Several small T2′ blocks in place of one large one

Example 1: chlorocarbene with its Cl–C–H angle at 125°, in 6-31G

Chlorocarbene (CHCl, SMILES [CH]Cl), with its Cl–C–H angle set to 125°. Its nuclei are fixed at these points, in Å:
C −0.245 1.108 0
Cl 0.162 −0.479 0
H −1.285 1.499 0
We keep 12 electrons in 18 localized RHF/6-31G orbitals, and freeze 12 core electrons. Filled in Hartree–Fock: 1 = sp(C), 2 = σ(C–Cl), 3 = σ(C–H), 4 = s(Cl), 5 = pz(Cl), 6 = p(Cl). Empty: 7 = pz(C), 8 = σ*(C–Cl), 9 = σ*(C–H). Outer (empty, and beyond the valence shells): 10–13 = s, px, py, pz on C; 14–17 = s, px, py, pz on Cl; 18 = s on H.

H is the Hamiltonian in these orbitals, defined by its integrals rounded to doubles, and E₀ is its lowest singlet energy, in this finite basis and not the continuum. Energies are in millihartree, measured from the Hartree–Fock energy, rounded to −497.72506 hartree. Hartree–Fock means the solution that our iterations reach, which need not be the lowest. Bounds are proved, rounding errors included, and other numbers are only computed. The bounds are rounded outwards, and the windows between them come from the printed numbers. A solve can stop short of its optimum, usually by under 0.1 millihartree, so two solves of the same program can differ slightly.

A lower bound L comes from a semidefinite program that writes H − L as a sum of squares, plus terms that vanish at this electron number and spin. The P, Q and G conditions supply the squares O†O in which O is a sum of terms a_p a_q (P), of terms a†_p a†_q (Q), or of terms a†_p a_q and a constant (G). The T2′ condition supplies (C + u)†(C + u) + (C + v)(C + v)†, whose three-body parts cancel. Here C is a sum of cubic terms a†_p a_q a_r, and u and v are sums of single annihilators. We use the doublet part of T2′, in which C has spin ½ and is a sum of terms E_pq a_r, where E_pq = a†_p↑ a_q↑ + a†_p↓ a_q↓. The dual program minimizes the energy over one- and two-electron density matrices that give the vanishing terms a zero mean and no allowed square a negative one. No real state need have these relaxed density matrices. A square's mean is a quadratic form in its coefficients, so each condition says that this form's matrix has no negative eigenvalue. To write it, we normal-order the terms with respect to Hartree–Fock, and count distinct products of spin-orbital operators as orthonormal.

An upper bound comes from a trial state, for which we try two or more choices of orbitals and starting point, suggested by a rough solve with T2′, and keep the most promising. Apart from the bound, we compute the state's second-order perturbation correction, from a random sample of its terms if there are too many to sum.

A selected-CI trial state of about 1 million determinants in localized orbitals gives E₀ ≤ −139.3, and second-order perturbation theory would lower its energy by 0.07. P, Q and G give E₀ ≥ −184.3, so the window between the bounds is 45.0 wide.

The whole T2′ matrix has rows for 18³ = 5832 index triples pqr. It gives E₀ ≥ −140.8, a window of 1.5. Diagonalizing a matrix costs the cube of its size, so it can be cheaper to impose positivity on several smaller blocks of it, which may overlap. Each C then holds the triples of one block, with u and v ranging over all orbitals. We count the cost as the sum of the cubes of the blocks' sizes, relative to 5832³. Some blocks are built from these groups of orbitals. A group's change in occupation is the sum of |occupation − Hartree–Fock occupation| over its orbitals.
group | orbitals | change in occupation in the trial state
sp(C) | 1 | 0.101
σ(C–Cl) | 2, 8 | 0.069
σ(C–H) | 3, 9 | 0.057
filled(Cl) | 4–6 | 0.070
pz(C) | 7 | 0.114
outer(heavy atoms) | 10–17 | 0.052
outer(H) | 18 | 0.003

We first compare some ways to form the blocks. For each block we give its number of triples, and its lowest eigenvalue at the relaxed density matrices of P, Q and G. Eigenvalues are in thousandths. A negative eigenvalue is a violation, and any above −0.05 is shown as 0. In a pattern such as o†oe, the letters say whether p, q and r are occupied (o) or empty (e) in Hartree–Fock, with q and r in either order, and ∗ is any orbital.

(a) One block for each group, holding the triples with p in that group.
sp(C): 324, −3.1; σ(C–Cl): 648, −7.0; σ(C–H): 648, −7.7; filled(Cl): 972, −6.0; pz(C): 324, −2.1; outer(heavy atoms): 2592, −4.4; outer(H): 324, −0.3.
The cost is 0.096, and E₀ ≥ −175.8, a window of 36.5.

(b) One block for each group, holding the triples with q or r in that group.
sp(C): 630, −6.4; σ(C–Cl): 1224, −14.1; σ(C–H): 1224, −13.9; filled(Cl): 1782, −7.6; pz(C): 630, −7.4; outer(heavy atoms): 4032, −8.4; outer(H): 630, −0.6.
The cost is 0.38, and E₀ ≥ −160.0, a window of 20.7.

(c) One block for each group, holding the triples with any index in that group.
sp(C): 919, −15.9; σ(C–Cl): 1736, −15.6; σ(C–H): 1736, −17.4; filled(Cl): 2457, −13.4; pz(C): 919, −12.1; outer(heavy atoms): 4832, −8.7; outer(H): 919, −2.1.
The cost is 0.71, and E₀ ≥ −153.9, a window of 14.6.

(d) One block for each group, holding the triples with p and at least one of q and r in that group.
sp(C): 35, 0; σ(C–Cl): 136, −1.0; σ(C–H): 136, −2.8; filled(Cl): 297, −1.0; pz(C): 35, 0; outer(heavy atoms): 1792, −2.2; outer(H): 35, 0.
The cost is 0.029, and E₀ ≥ −182.9, a window of 43.6.

(e) One block for each group, holding the triples with one of q and r in that group and the other occupied.
sp(C): 198, −0.8; σ(C–Cl): 414, −8.4; σ(C–H): 414, −8.3; filled(Cl): 486, −3.8; pz(C): 216, −4.4; outer(heavy atoms): 1728, −3.5; outer(H): 216, −0.2.
The cost is 0.027, and E₀ ≥ −176.0, a window of 36.7.

(f) One block for each number of occupied orbitals among q and r.
∗†oo: 648, −13.4; ∗†oe: 2592, −10.0; ∗†ee: 2592, −17.5.
The cost is 0.18, and E₀ ≥ −157.9, a window of 18.6.

Of those with at least four blocks and a cost under 0.2, (a) is the best, so we start from it and merge blocks. Each round tries several pairs, and keeps the merger that gains most. The tables give the merged block's lowest and fifth-lowest eigenvalues, at the relaxed density matrices before the merger. A round's candidates are the mergers that keep the cost under 0.8. If there are more than ten, we find the five lowest eigenvalues for each, and try the seven with the lowest sum and three others at random. We stop once we have 96% of the whole matrix's gain, or when a round has fewer than two candidates.

Round 1, with the blocks B1 = sp(C), B2 = σ(C–Cl), B3 = σ(C–H), B4 = filled(Cl), B5 = pz(C), B6 = outer(heavy atoms) and B7 = outer(H). We try 10 of the 21 candidates.
merger | triples | lowest eigenvalue | fifth
B1+B3 | 972 | −7.6 | −3.4
B1+B4 | 1296 | −8.6 | −2.5
B1+B7 | 648 | −0.2 | 0
B2+B3 | 1296 | −4.4 | −2.9
B2+B4 | 1620 | −5.4 | −3.1
B2+B6 | 3240 | −3.8 | −2.2
B2+B7 | 972 | −0.4 | −0.2
B3+B4 | 1620 | −5.6 | −3.0
B4+B5 | 1296 | −6.7 | −1.6
B4+B6 | 3564 | −3.8 | −2.8
Gains (here and below, from the unrounded bounds), largest first: B4+B6 7.3, B2+B6 6.8, B2+B4 5.6, B2+B3 3.8, B3+B4 3.6, B1+B3 3.5, B1+B4 1.9, B4+B5 1.4, B2+B7 0.13, B1+B7 0.01.
With B4+B6 the cost is 0.23, and E₀ ≥ −168.4, a window of 29.1.

Round 2, with the blocks B1 = sp(C), B2 = σ(C–Cl), B3 = σ(C–H), B4 = filled(Cl) + outer(heavy atoms), B5 = pz(C) and B6 = outer(H). We try 10 of the 15 candidates.
merger | triples | lowest eigenvalue | fifth
B1+B3 | 972 | −6.9 | −2.7
B1+B4 | 3888 | −7.3 | −2.2
B1+B5 | 648 | −7.1 | 0
B1+B6 | 648 | −0.1 | 0
B2+B3 | 1296 | −4.1 | −2.7
B2+B4 | 4212 | −4.1 | −3.0
B3+B4 | 4212 | −5.1 | −2.8
B3+B5 | 972 | −5.4 | −1.6
B4+B5 | 3888 | −6.3 | −1.6
B4+B6 | 3888 | −0.9 | −0.3
Gains, largest first: B2+B4 8.9, B3+B4 7.6, B1+B4 4.5, B4+B5 3.5, B1+B3 2.9, B2+B3 2.9, B3+B5 1.6, B1+B5 0.60, B4+B6 0.60, B1+B6 0.01.
With B2+B4 the cost is 0.38, and E₀ ≥ −159.6, a window of 20.3.

Round 3, with the blocks B1 = sp(C), B2 = σ(C–Cl) + filled(Cl) + outer(heavy atoms), B3 = σ(C–H), B4 = pz(C) and B5 = outer(H).
merger | triples | lowest eigenvalue | fifth
B1+B2 | 4536 | −6.9 | −2.0
B1+B3 | 972 | −5.8 | −1.8
B1+B4 | 648 | −4.2 | 0
B1+B5 | 648 | −0.1 | 0
B2+B3 | 4860 | −5.5 | −3.0
B2+B4 | 4536 | −5.2 | −1.5
B2+B5 | 4536 | −1.0 | −0.4
B3+B4 | 972 | −3.4 | −1.0
B3+B5 | 972 | −0.8 | −0.4
B4+B5 | 648 | −0.1 | 0
Gains, largest first: B2+B3 9.4, B1+B2 5.7, B2+B4 5.1, B1+B3 2.1, B3+B4 1.1, B2+B5 0.87, B3+B5 0.34, B1+B4 0.30, B1+B5 0.01, B4+B5 0.01.
With B2+B3 the cost is 0.58, and E₀ ≥ −150.1, a window of 10.8.

Round 4, with the blocks B1 = sp(C), B2 = σ(C–Cl) + σ(C–H) + filled(Cl) + outer(heavy atoms), B3 = pz(C) and B4 = outer(H).
merger | triples | lowest eigenvalue | fifth
B1+B2 | 5184 | −7.7 | −1.5
B1+B3 | 648 | −1.0 | 0
B1+B4 | 648 | 0 | 0
B2+B3 | 5184 | −4.3 | −1.0
B2+B4 | 5184 | −0.8 | −0.5
B3+B4 | 648 | −0.1 | 0
Gains, largest first: B1+B2 6.1, B2+B3 5.1, B2+B4 1.3, B1+B3 0.00, B1+B4 0.00, B3+B4 0.00.
With B1+B2 the cost is 0.70, and E₀ ≥ −144.1, a window of 4.8.

Leaving aside the mergers that we didn't keep, the choices that nothing as cheap beats are, in order of cost, (e), (a), (f), round 3, round 4 and the whole matrix, whose cost is 1.

Example 2: cis-diazene with its N3–H4 bond stretched to 1.45 Å, in 6-31G

The definitions and methods carry over from above, with every symbol now referring to this example.

cis-diazene (H₂N₂, SMILES [H]/N=N\[H], with its heavy atoms numbered from the left), with its N3–H4 bond stretched from 1.04 to 1.45 Å. Its nuclei are fixed at these points, in Å:
H1 −0.818 −1.092 0
N2 0.114 −0.619 0
N3 0.158 0.585 0
H4 −1.084 1.334 0
We keep 12 electrons in 20 localized RHF/6-31G orbitals, and freeze 4 core electrons. Filled in Hartree–Fock: 1 = σ(H1–N2), 2 = sp(N2), 3 = σ(N2–N3), 4 = πz(N2–N3), 5 = sp(N3), 6 = σ(N3–H4). Empty: 7 = σ*(H1–N2), 8 = σ*(N2–N3), 9 = πz*(N2–N3), 10 = σ*(N3–H4). Outer (empty, and beyond the valence shells): 11 = s on H1; 12–15 = s, px, py, pz on N2; 16–19 = s, px, py, pz on N3; 20 = s on H4.

Energies are in millihartree, measured from the Hartree–Fock energy, rounded to −109.85578 hartree.

A selected-CI trial state of about 1 million determinants in localized orbitals gives E₀ ≤ −272.8, and second-order perturbation theory would lower its energy by 0.53. P, Q and G give E₀ ≥ −344.1, so the window between the bounds is 71.3 wide.

The whole T2′ matrix has rows for 20³ = 8000 index triples pqr. It gives E₀ ≥ −276.1, a window of 3.3. We count the cost as the sum of the cubes of the blocks' sizes, relative to 8000³. Some blocks are built from these groups of orbitals.
group | orbitals | change in occupation in the trial state
N–H bonds | 1, 6, 7, 10 | 0.284
sp(N2) | 2 | 0.045
σ(N2–N3) | 3, 8 | 0.054
πz(N2–N3) | 4, 9 | 0.193
sp(N3) | 5 | 0.036
outer(H) | 11, 20 | 0.004
outer(heavy atoms) | 12–19 | 0.052

(a) One block for each group, holding the triples with p in that group.
N–H bonds: 1600, −13.2; sp(N2): 400, −3.6; σ(N2–N3): 800, −7.2; πz(N2–N3): 800, −13.0; sp(N3): 400, −3.2; outer(H): 800, −0.4; outer(heavy atoms): 3200, −2.6.
The cost is 0.075, and E₀ ≥ −330.2, a window of 57.4.

(b) One block for each group, holding the triples with q or r in that group.
N–H bonds: 2880, −25.1; sp(N2): 780, −5.0; σ(N2–N3): 1520, −12.3; πz(N2–N3): 1520, −22.9; sp(N3): 780, −5.9; outer(H): 1520, −0.7; outer(heavy atoms): 5120, −4.7.
The cost is 0.33, and E₀ ≥ −304.9, a window of 32.1.

(c) One block for each group, holding the triples with at least two indices in that group.
N–H bonds: 832, −10.2; sp(N2): 58, 0; σ(N2–N3): 224, −1.8; πz(N2–N3): 224, −7.4; sp(N3): 58, 0; outer(H): 224, 0; outer(heavy atoms): 2816, −1.4.
The cost is 0.045, and E₀ ≥ −339.5, a window of 66.7.

(d) One block for each group, holding the triples with p and at least one of q and r in that group.
N–H bonds: 576, −8.0; sp(N2): 39, 0; σ(N2–N3): 152, −1.2; πz(N2–N3): 152, −4.6; sp(N3): 39, 0; outer(H): 152, 0; outer(heavy atoms): 2048, −1.0.
The cost is 0.017, and E₀ ≥ −342.2, a window of 69.4.

(e) One block for each group, holding the triples with both q and r in that group.
N–H bonds: 320, −5.6; sp(N2): 20, 0; σ(N2–N3): 80, −0.6; πz(N2–N3): 80, −1.7; sp(N3): 20, 0; outer(H): 80, 0; outer(heavy atoms): 1280, 0.
The cost is 0.0042, and E₀ ≥ −343.0, a window of 70.2.

(f) One block for each pattern of occupied and empty orbitals.
o†oo: 216, −3.7; o†oe: 1008, −8.8; o†ee: 1176, −19.1; e†oo: 504, −17.7; e†oe: 2352, −9.9; e†ee: 2744, −2.7.
The cost is 0.071, and E₀ ≥ −317.7, a window of 44.9.

Of those with at least four blocks and a cost under 0.2, (f) is the best, so we start from it and merge blocks.

Round 1, with the blocks B1 = o†oo, B2 = o†oe, B3 = o†ee, B4 = e†oo, B5 = e†oe and B6 = e†ee. We try 10 of the 15 candidates.
merger | triples | lowest eigenvalue | fifth
B1+B2 | 1224 | −6.6 | −4.0
B1+B3 | 1392 | −8.4 | −3.6
B1+B5 | 2568 | −5.9 | −3.5
B2+B3 | 2184 | −12.1 | −6.9
B2+B5 | 3360 | −9.2 | −5.5
B3+B5 | 3528 | −6.3 | −3.0
B3+B6 | 3920 | −7.4 | −3.5
B4+B5 | 2856 | −10.9 | −3.6
B4+B6 | 3248 | −7.6 | −1.5
B5+B6 | 5096 | −6.6 | −2.6
Gains (here and below, from the unrounded bounds), largest first: B4+B5 11.5, B3+B5 9.4, B2+B3 8.9, B2+B5 8.6, B3+B6 6.2, B1+B3 4.5, B4+B6 4.4, B5+B6 4.1, B1+B5 3.4, B1+B2 1.8.
With B4+B5 the cost is 0.091, and E₀ ≥ −306.2, a window of 33.4.

Round 2, with the blocks B1 = o†oo, B2 = o†oe, B3 = o†ee, B4 = e†oo + e†oe and B5 = e†ee.
merger | triples | lowest eigenvalue | fifth
B1+B2 | 1224 | −6.8 | −4.1
B1+B3 | 1392 | −7.7 | −3.1
B1+B4 | 3072 | −9.5 | −5.3
B1+B5 | 2960 | −1.3 | −0.4
B2+B3 | 2184 | −10.8 | −6.4
B2+B4 | 3864 | −9.6 | −5.6
B2+B5 | 3752 | −3.5 | −2.4
B3+B4 | 4032 | −7.7 | −2.9
B3+B5 | 3920 | −2.5 | −0.5
B4+B5 | 5600 | −10.4 | −3.1
Gains, largest first: B2+B4 11.1, B1+B4 10.8, B3+B4 9.3, B2+B3 8.7, B4+B5 5.8, B1+B3 4.0, B2+B5 2.0, B3+B5 1.8, B1+B2 1.7, B1+B5 0.14.
With B2+B4 the cost is 0.16, and E₀ ≥ −295.1, a window of 22.3.

Round 3, with the blocks B1 = o†oo, B2 = o†oe + e†oo + e†oe, B3 = o†ee and B4 = e†ee.
merger | triples | lowest eigenvalue | fifth
B1+B2 | 4080 | −4.6 | −3.7
B1+B3 | 1392 | −3.7 | −1.3
B1+B4 | 2960 | −0.1 | 0
B2+B3 | 5040 | −5.7 | −2.0
B2+B4 | 6608 | −5.5 | −2.8
B3+B4 | 3920 | −2.0 | 0
Gains, largest first: B2+B3 9.1, B1+B2 8.5, B2+B4 5.7, B1+B3 1.6, B3+B4 1.5, B1+B4 0.01.
With B2+B3 the cost is 0.29, and E₀ ≥ −286.1, a window of 13.3.

Round 4, with the blocks B1 = o†oo, B2 = o†oe + o†ee + e†oo + e†oe and B3 = e†ee.
merger | triples | lowest eigenvalue | fifth
B1+B2 | 5256 | −4.7 | −2.9
B1+B3 | 2960 | 0 | 0
Gains, largest first: B1+B2 6.1, B1+B3 0.00.
With B1+B2 the cost is 0.32, and E₀ ≥ −280.0, a window of 7.2.

Leaving aside the mergers that we didn't keep, the choices that nothing as cheap beats are, in order of cost, (e), (d), (c), (f), round 1, round 2, round 3, round 4 and the whole matrix, whose cost is 1.